The mixture A₃B₂C in a one-dimensional trap, with contact forces

Three bosons A of mass 1, two bosons B of mass 6 and one particle C of mass 2 move in ℝ, each with p²/2m + ½mx² (ħ = ω = 1). A pair at distance r has V = −0.5δ(r) for AA, V = 0.5δ(r) for AB, V = −δ(r) for AC, V = −δ(r) for BB and V = 2δ(r) for BC. E is the ground-state energy.

Bounds, including those on the pairs' levels, are rounded outwards (lower ones down, upper ones up). The gap and percentages come from the printed numbers.

The total mass is 3 + 12 + 2 = 17. Post's identity makes H − 1/2 a sum of pair terms ½wp² + ½kr² + V, with k = mm′/17 and w = (m + m′)²/(17mm′). For gδ(r) the lowest level is η√(wk), where 2Γ(¾ − η/2)/Γ(¼ − η/2) = −γ and γ = g/(w³k)^¼.
pair | number | k | w | √(wk) | γ | η | level ≥
AA | 3 | 1/17 | 4/17 | 0.11765 | −3.0052038 | −4.48848 | −0.5281
AB | 6 | 6/17 | 49/102 | 0.41176 | 1.1242 | 0.92405 | 0.3804
AC | 3 | 2/17 | 9/34 | 0.17647 | −4.626814 | −10.69207 | −1.8869
BB | 1 | 36/17 | 4/17 | 0.70588 | −2.453739 | −2.97056 | −2.0969
BC | 2 | 12/17 | 16/51 | 0.4706 | 5.205 | 1.3032 | 0.6132
So E ≥ 0.5 − 3 × 0.5281 + 6 × 0.3804 − 3 × 1.8869 − 2.0969 + 2 × 0.6132 = −5.3331.

The internal kinetic energy of A₃ and B₂ can be reshared, since any normalized mix of pᵢ − P/N, pⱼ − P′/N′ and two species' relative momentum is conjugate to r, with P and P′ their total momenta. A share s from N bosons of total mass M gives like pairs w = 4s/M, and n unlike pairs √w = Σ√(s(N − 1)²/Mn) + √((M + M′)²/17MM′n). A gives 0.34 (was 3/17) to AA, 0.066 (was 12/17) to AB and 0.594 (was 2/17) to AC; B gives 0.01 (was 3/17) to AB, 0.977 (was 12/17) to BB and 0.013 (was 2/17) to BC (80 ms to optimize).
pair | w, rounded down | √(wk) | γ | η | level ≥
AA | 0.34 × 4/3 ≥ 0.45333 | 0.1633 | −1.8377 | −1.6219 | −0.2649
AB | [√(0.066 × 2/9) + √(0.01 × 1/72) + √(25/408)]² ≥ 0.14472 | 0.2260 | 2.765 | 1.1689 | 0.2641
AC | [√(0.594 × 4/9) + √(25/306)]² ≥ 0.63942 | 0.27427 | −2.387894 | −2.80911 | −0.7705
BB | 0.977 × 1/3 ≥ 0.32566 | 0.83044 | −1.92293 | −1.78713 | −1.4842
BC | [√(0.013 × 1/24) + √(49/204)]² ≥ 0.26355 | 0.43132 | 5.932 | 1.32482 | 0.5714
Now E ≥ 0.5 − 3 × 0.2649 + 6 × 0.2641 − 3 × 0.7705 − 1.4842 + 2 × 0.5714 = −1.3630.

From above take exp(−½Σar²), with a = 0.32 for AA, 0.11 for AB, 0.84 for AC, 12 for BB and 0.023 for BC. A pair has ⟨r²⟩ = (1/2)R and ⟨δ⟩ = 1/√(πR), where R is its resistance in a network of conductances a. Modes within A have stiffness 3 × 0.32 + 2 × 0.11 + 1 × 0.84 = 2.02 and within B have stiffness 3 × 0.11 + 2 × 12 + 1 × 0.023 = 24.353. Energies are rounded up.
pair | R | (1/4)a(1/m + 1/m′) | (1/4)kR | ⟨V⟩ | all such pairs
AA | 2/2.02 ≈ 0.9901 | 0.1600 | 0.0146 | −0.2835 | −0.3267
AB | (2/3)/2.02 + (1/2)/24.353 + 1/0.705175 ≈ 1.7687 | 0.0321 | 0.1561 | 0.2122 | 2.4024
AC | (2/3)/2.02 + 1/2.563 ≈ 0.7202 | 0.3150 | 0.0212 | −0.6648 | −0.9858
BB | 2/24.353 ≈ 0.082125 | 1.0000 | 0.0435 | −1.9687 | −0.9252
BC | (1/2)/24.353 + 1/0.5690 ≈ 1.778 | 0.0039 | 0.3138 | 0.8463 | 2.3280
With the centre of mass, E ≤ 2.9927.

So −1.3630 ≤ E ≤ 2.9927. The gap 4.3557 is 56% of the trial state's Σ|⟨V⟩| = 7.78, and resharing closed 48% of Post's. Gaussians of the unrounded widths overshoot the reshared levels by totals of 0.3314 for AA, 0.7479 for AB, 1.0466 for AC, 0.5504 for BB and 1.2515 for BC, leaving 0.4279 for the trial state's extra kinetic energy and rounding. Attraction wins, as E is below the free 3.

Changing only AB gives:
V for AB | A's share to AB | Post | reshared | upper
−0.5δ(r) | 0.317 | −8.838 | −6.254 | −0.454
0.25δ(r) | 0.04 | −5.747 | −1.606 | 2.327
δ(r) | 0.098 | −4.860 | −1.153 | 4.181